Magnetization steps of spins 3/2 on a 10-site fragment of the simple cubic lattice

All 10 sites have spin s = 3/2. H = Σ J Sᵢ·Sⱼ over 14 bonds:
J = 1 on 1–2, 1–3, 1–5, 2–4, 2–6, 3–4, 3–7, 4–8, 5–6, 5–7, 6–8, 7–8, 8–9, 8–10
Bound the lowest energy E(S) of each total spin. With M the total Sᶻ, which M are provably the ground state's in H − hM?

Bounds on E(S) are rounded outwards (lower ones down, upper ones up), and the largest ε is rounded up. Gaps, steps and percentages come from the printed numbers.

The polarized state has E(15) = 14×2.25 = 31.5. A magnon Σ uᵢS⁻ᵢ lowers this by ε if εuᵢ = Σⱼ J sⱼ(uᵢ − uⱼ). Here Σⱼ J sⱼ is 4.5 on {1…7}, 7.5 on {8} and 1.5 on {9,10}, which leads to ε(ε − 3/2)(ε − 3)²(ε − 6)²(ε − 15/2)(ε³ − 15ε² + 54ε − 81/2) = 0. The largest ε is the top root of ε³ − 15ε² + 54ε − 81/2, just under 10.0093. With each spin split into 2s spins 1/2, magnons are bosons whose hard cores and SᶻSᶻ repulsion (J > 0) only raise the energy, so E(15 − k) ≥ 31.5 − 10.0093k, and ε is the saturation field.

For S = 5, split H − (5/2)M into solvable pieces, whose minima add up to a lower bound. S(A) sums the spins on the sites A, and a ⊗ b → c gives the sizes of two spins and of their sum. M′ is a piece's own M:
  (1/3) S₂·S(4,6) − (5/6)M′ is least at 3/2 ⊗ 3 → 3/2: (1/3)×(−6) − (5/6)×(3/2) = −13/4; likewise S₃·S(4,7) and S₅·S(6,7)
  (1/6) S₄·S(2,3,8) is least at 3/2 ⊗ 9/2 → 3: (1/6)×(−33/4) = −11/8; likewise S₆·S(2,5,8) and S₇·S(3,5,8)
  S₈·S(9,10) − (5/2)M′ is least at 3/2 ⊗ 3 → 3/2: −6 − (5/2)×(3/2) = −39/4
  (5/6) S₈·S(4,6,7) is least at 3/2 ⊗ 9/2 → 3: (5/6)×(−33/4) = −55/8
  (1/2) S(1,4)·S(2,3) − (5/6)M′ is least at 3 ⊗ 3 → 1: (1/2)×(−11) − (5/6)×1 = −19/3; likewise S(1,6)·S(2,5) and S(1,7)·S(3,5)
Bonds in several pieces get their full J: 2×1/2 = 1 on 1–2; 1/2 + 1/3 + 1/6 = 1 on 2–4; 5/6 + 1/6 = 1 on 4–8 (and bonds equivalent by symmetry). The pieces' fields total 3×5/6 = 5/2 on 1…7; 5/2 on 8, 9, 10. The sum is −3×13/4 − 3×11/8 − 39/4 − 55/8 − 3×19/3 = −99/2, so at M = S, E(S) ≥ −99/2 + (5/2)S.

A moment bound minimizes ⟨H⟩ requiring only ⟨O†O⟩ ≥ 0 for spin polynomials O of a given degree (at degree 3, scalars and vectors on connected sites), and that S² acts as S(S+1) in the moments used. From degree 2 it also uses two facts about a sector's lowest state: ⟨[H, Sᵢ·Sⱼ×Sₖ]⟩ = 0, and ⟨[O, [H, O]]⟩ ≥ 0 for O = Σ c Sᵢ·Sⱼ. At S = 5 the sizes are 14 (<0.1 s), 199 (0.2 s) and 805 (0.8 s) moments. Certified bounds on E(S), with the pieces retuned for each S:
S | multiplets | magnons ≥ | pieces ≥ | degree 1 ≥ | degree 2 ≥ | degree 3 ≥ | trial ≤
14 | 9 | 21.490 | 21.071 | −0.215 | 21.402 | 21.490 | 21.491
13 | 45 | 11.481 | 11.026 | −8.675 | 12.193 | 12.377 | 12.386
12 | 165 | 1.472 | 1.741 | −16.360 | 3.817 | 4.060 | 4.082
11 | 485 | −8.538 | −6.420 | −23.274 | −3.754 | −3.483 | −3.455
10 | 1197 | −18.547 | −14.042 | −29.424 | −10.525 | −10.251 | −10.220
9 | 2553 | −28.556 | −20.334 | −34.822 | −16.494 | −16.235 | −16.202
8 | 4785 | −38.566 | −26.000 | −39.487 | −21.670 | −21.436 | −21.403
7 | 7965 | −48.575 | −30.500 | −43.446 | −26.069 | −25.866 | −25.835
6 | 11,845 | −58.584 | −34.000 | −46.734 | −29.715 | −29.548 | −29.519
5 | 15,753 | −68.593 | −37.000 | −49.399 | −32.641 | −32.511 | −32.485
4 | 18,657 | −78.603 | −37.500 | −51.497 | −34.893 | −34.801 | −34.780
3 | 19,425 | −88.612 | −37.500 | −51.709 | −36.522 | −36.476 | −36.469
2 | 17,225 | −98.621 | −37.500 | −49.744 | −35.095 | −35.048 | −35.040
1 | 11,925 | −108.631 | −37.500 | −47.739 | −33.698 | −33.653 | −33.646
0 | 4269 | −118.640 | −37.500 | −45.001 | −32.377 | −32.340 | −32.337

Relative to the spectrum's width, about 31.5 + 36.469 = 67.969, the worst gaps to the trial energies are 127% for magnons (at S = 0), 7.6% for pieces (at S = 0), 32% for degree 1 (at S = 14), 0.45% for degree 2 (at S = 10) and 0.049% for degree 3 (at S = 8).

M = S is lowest wherever its trial energy − hS is below the lower bound − hS′ of every other spin S′. That proves these steps below saturation:
  M = 3 between h = 0 and −34.801 + 36.469 = 1.668
  M = 4 between h = −34.78 + 36.476 = 1.696 and −32.511 + 34.78 = 2.269
  M = 5 between h = −32.485 + 34.801 = 2.316 and −29.548 + 32.485 = 2.937
  M = 6 between h = −29.519 + 32.511 = 2.992 and −25.866 + 29.519 = 3.653
  M = 7 between h = −25.835 + 29.548 = 3.713 and −21.436 + 25.835 = 4.399
  M = 8 between h = −21.403 + 25.866 = 4.463 and −16.235 + 21.403 = 5.168
  M = 9 between h = −16.202 + 21.436 = 5.234 and −10.251 + 16.202 = 5.951
  M = 10 between h = −10.22 + 16.235 = 6.015 and −3.483 + 10.22 = 6.737
  M = 11 between h = −3.455 + 10.251 = 6.796 and 4.06 + 3.455 = 7.515
  M = 12 between h = 4.082 + 3.483 = 7.565 and 12.377 − 4.082 = 8.295
  M = 13 between h = 12.386 − 4.06 = 8.326 and 21.49 − 12.386 = 9.104
  M = 14 between h = 21.491 − 12.377 = 9.114 and 31.5 − 21.491 = 10.009
The widest of these, at 1/5 of the full M, spans 17% of the saturation field. With the upper and lower bounds swapped, the same test shows that S = 0, 1 and 2 are never lowest at any h ≥ 0. The graph is bipartite, so Lieb–Mattis gives S = 3 at h = 0 without any numerics.